3 to 16 fermions held together by a power-law potential

N identical fermions move in the three-dimensional continuum at zero total momentum, with H = Σpᵢ²/2m + Σv(rᵢⱼ) over all pairs and v(r) = r⁶. Units are ħ = m = 1. They have two spin states. Bound the bottom E of the spectrum when these hold 2 + 1, 4 + 1 or 9 + 7 particles.

Bounds are rounded outwards (lower ones down, upper ones up), with each boson energy in the summary rounded up; error margins can move even an exact value by one in its last digit. Gaps come from the printed numbers.

Pairs. At zero total momentum H is the sum over pairs of ap² + v with a = 2/N (Hall–Post), so an even pair is above that operator's lowest even level, and an odd pair above its lowest odd one. Even pairs outnumber odd ones by at most Σ(column − row) over the Young diagram whose columns are the spin populations.
Stars. H is also half the sum, over each choice of a central particle, of the others moving independently around it in ap² + v with a = 1/(N − 1) (Lévy-Leblond). They must fill its levels by Pauli's rule. Let Fₙ be the sum of the lowest n states; labels such as 1p count the levels within a partial wave. A spin state with n particles then contributes [(N − n)Fₙ + nFₙ₋₁]/2.
Upper bounds come from determinants of oscillator orbitals, the lowest being exp(−r²/2s), filled in the order x, y, z, xx, xy, xz, yy, …. With Q quanta, their internal kinetic energy is (Q + (3/2)(N − 1))/2s, and their potential energy is a sum of Talmi integrals Iₖ, the means of v in the densities r²ᵏ exp(−r²/2s). As v is convex in r², any tangent α + λr² lies below it, and that solvable problem bounds E from the same side (envelope theory).

N = 2 + 1. At a = 2/3 the even and odd levels are at least 3.200 and 6.245. The diagram gives 0, so on average at least 1.5 of the 3 pairs are odd, and E ≥ 1.5 × 3.200 + 1.5 × 6.245 ≥ 14.16. At a = 1/2 the lowest states are at or above 2.579 (1s) and 5.033 (1p ×3), so E ≥ 0.5 F₂ + 2 F₁ = 0.5 × 7.612 + 2 × 2.579 ≥ 8.96. The determinant has Q = 1 and ⟨H⟩ = 2/s + (3/2)I₀ + (3/2)I₁. At s = 0.18, I₀, I₁, … ≈ 0.6124, 1.837, so ⟨H⟩ ≈ 11.111 + 3.674 and E ≤ 14.79. The tangent at r = 0.985 has α ≈ −1.827 and λ ≈ 2.824, so E ≥ 3α + 4√(6λ) ≥ 10.98.

N = 4 + 1. At a = 2/5 the even and odd levels are at least 2.182 and 4.257. The diagram gives −5, so on average at least 7.5 of the 10 pairs are odd, and E ≥ 2.5 × 2.182 + 7.5 × 4.257 ≥ 37.38. At a = 1/4 the lowest states are at or above 1.533 (1s) and 2.993 (1p ×3), so E ≥ 0.5 F₄ + 2 F₃ + 2 F₁ = 0.5 × 10.512 + 2 × 7.519 + 2 × 1.533 ≥ 23.36. The determinant has Q = 3 and ⟨H⟩ = 4.5/s + (5/2)I₀ + (15/2)I₁. At s = 0.155, I₀, I₁, … ≈ 0.3910, 1.173, so ⟨H⟩ ≈ 29.03 + 9.78 and E ≤ 38.81. The tangent at r = 0.951 has α ≈ −1.4795 and λ ≈ 2.4538, so E ≥ 10α + 9√(10λ) ≥ 29.78.

N = 9 + 7. At a = 1/8 the even and odd levels are at least 0.912 and 1.779. The diagram gives −50, so at least 85 of the 120 pairs are odd, and E ≥ 35 × 0.912 + 85 × 1.779 ≥ 183.1. At a = 1/15 the lowest states are at or above 0.569 (1s), 1.110 (1p ×3) and 1.752 (1d ×5), so E ≥ 3.5 F₉ + 4.5 F₈ + 4.5 F₇ + 3.5 F₆ = 3.5 × 12.659 + 4.5 × 10.907 + 4.5 × 9.155 + 3.5 × 7.403 ≥ 160.4. The determinant has Q = 22 and ⟨H⟩ = 22.25/s + (167/8)I₀ + (1099/16)I₁ − (157/16)I₂ + (545/16)I₃ + (99/16)I₄. At s = 0.1, I₀, I₁, … ≈ 0.1050, 0.3150, 0.6930, 1.287, 2.145, so ⟨H⟩ ≈ 222.50 + 74.14 and E ≤ 296.7. The tangent at r = 0.882 has α ≈ −0.9415 and λ ≈ 1.815, so E ≥ 120α + 44.5√(32λ) ≥ 226.1.

Summary. The first bound puts every pair in the even level. The gap is between the best lower bound and the upper one, relative to the trial state's kinetic energy.
N | no Pauli rule | parity | stars | envelope | upper bound | gap
2 + 1 | 9.60 | 14.16 | 8.96 | 10.98 | 14.79 | 5.7% (parity)
4 + 1 | 21.82 | 37.38 | 23.36 | 29.78 | 38.81 | 4.9% (parity)
9 + 7 | 109.4 | 183.1 | 160.4 | 226.1 | 296.7 | 32% (envelope)
Subtracting the energy of a Gaussian state of as many bosons proves that antisymmetry costs at least 14.16 − 10.03 = 4.13 for N = 3, 37.38 − 22.77 = 14.61 for N = 5 and 226.1 − 114.3 = 111.8 for N = 16.